Free energy of a mixed-spin Heisenberg cluster of five sites

Quantum spins a, b, c, e of size 5/2 and d of size 1/2 have H = ΣJ S·S′ = 2 (a·e + b·c) + b·d + c·d + d·e. With ħ and Boltzmann's constant 1, bound F = −T ln Z at T = 8.

Bounds are rounded outwards (lower ones down, upper ones up), and the gaps between them come from the printed numbers.

There are 6⁴ × 2 = 2592 states. With X = S(S + 1) = 35/4 and 3/4, the means mₙ of Hⁿ over them are m₁ = 0, m₂ = ΣJ²XX′/3 = (2×4×(35/4)² + 3×(3/4)×(35/4))/3 = 10115/48 and, with one triangle, bcd, m₃ = (2/3)ΣΠ(JX) − ΣJ³XX′/6 = (2/3)(3675/32) − (19915/16)/6 = −12565/96. Exact integer traces give the next ones as 80914715/768, −497443765/2304.

Adding angular momenta, 2 a·e ≥ −35/2, 2 b·c ≥ −35/2 and d·(b + c + e) ≥ −17/4, so H ≥ −157/4. Parallel spins give the ceiling 115/4.

Z/2592 is the mean over the spectrum of φ(x) = exp(−(1/8)x), whose derivatives alternate in sign. A Gauss, Radau or Lobatto rule replaces the spectrum by a few weighted nodes with the same first K moments. It fixes none, one or both of those two ends as nodes, and the others are the roots of an orthogonal polynomial. By Hermite's remainder it overestimates Z if it has a node at −157/4, and otherwise underestimates it.
K = 2: Radau gives 0.12033 φ(−157/4) + 0.87967 φ(5.3689) ≈ 16.26 + 0.45, so F ≥ −85.410.
   Radau gives 0.796847 φ(−7.32971) + 0.2032 φ(115/4) ≈ 1.99196 + 0.00559, so F ≤ −68.416.
K = 3: Lobatto gives 0.05786 φ(−157/4) + 0.8000 φ(−2.268) + 0.1421 φ(115/4) ≈ 7.819 + 1.062 + 0.004, so F ≥ −80.357.
   Gauss, from the roots of 13872x² + 8616x − 2923235, gives 0.489306 φ(−14.8304) + 0.51069 φ(14.209) ≈ 3.1237 + 0.0865, so F ≤ −72.212.
K = 4: Radau, from the roots of x² − 8.06357x − 164.102, gives 0.02754 φ(−157/4) + 0.59195 φ(−9.3979) + 0.3805 φ(17.46) ≈ 3.722 + 1.916 + 0.043, so F ≥ −76.779.
   Radau, from the roots of x² + 13.7261x − 114.673, gives 0.308334 φ(−19.5821) + 0.6049 φ(5.856) + 0.08681 φ(115/4) ≈ 3.5651 + 0.2909 + 0.0024, so F ≤ −73.683.
K = 5: Lobatto, from the roots of x² + 5.68991x − 132.903, gives 0.0145200 φ(−157/4) + 0.40942 φ(−14.719) + 0.505336 φ(9.0293) + 0.0707263 φ(115/4) ≈ 1.962 + 2.578 + 0.163 + 0.002, so F ≥ −75.271.
   Gauss, from the roots of x³ + 2.01882x² − 498.713x − 294.538, gives 0.196839 φ(−23.0768) + 0.5776 φ(−0.5896) + 0.2256 φ(21.65) ≈ 3.5227 + 0.6218 + 0.0151, so F ≤ −74.284.
K = 6: Radau, from the roots of x³ − 7.3824x² − 422.91x + 1248.2, gives 0.008119 φ(−157/4) + 0.2821 φ(−18.74) + 0.5346 φ(2.864) + 0.1752 φ(23.26) ≈ 1.0971 + 2.9359 + 0.3737 + 0.0096, so F ≥ −74.764.
   Radau, from the roots of x³ + 18.10838x² − 277.8664x − 2139.583, gives 0.1284613 φ(−25.68367) + 0.4771 φ(−6.094) + 0.34042 φ(13.670) + 0.05403 φ(115/4) ≈ 3.18461 + 1.02196 + 0.06165 + 0.00149, so F ≤ −74.493.

Twenty traces took 2 s. Gaps are relative to −T ln 2592 − F, which is 11.7 at the last row's midpoint, and K = 11 is skipped.
K | F ≥ | F ≤ | gap
6 | −74.764 | −74.493 | 2.3%
7 | −74.616 | −74.552 | 0.55%
8 | −74.584 | −74.569 | 0.13%
9 | −74.5756 | −74.5728 | 0.024%
10 | −74.57411 | −74.57360 | 0.0044%
12 | −74.573796 | −74.573782 | 0.00012%
13 | −74.5737890 | −74.5737870 | 1.7×10⁻⁵%
For the lower bound at K = 6, the bond-by-bond floor −161/4 gives −74.782, and the floor −35.91 from a certified diagonalization gives −74.708.

The susceptibility has χT = tr M²e^(−H/T)/Z, with M = ΣSᶻ. The same rules bound that trace, on the spectrum weighted by M², and it is divided by the opposite bound on Z. The mean of M² over all states is ΣX/3 = 143/12, that of M²H is (2/9)ΣJXX′ = 5215/72, and higher powers of H give 1450085/576, 3403015/96. With K = 12:
T | F ≥ | F ≤ | χT ≥ | χT ≤
32 | −254.805 | −254.804 | 9.700 | 9.701
16 | −132.165 | −132.164 | 7.728 | 7.729
8 | −74.574 | −74.573 | 4.927 | 4.928
4 | −49.916 | −49.908 | 2.51 | 2.53
2 | −40.79 | −40.27 | 0.88 | 1.84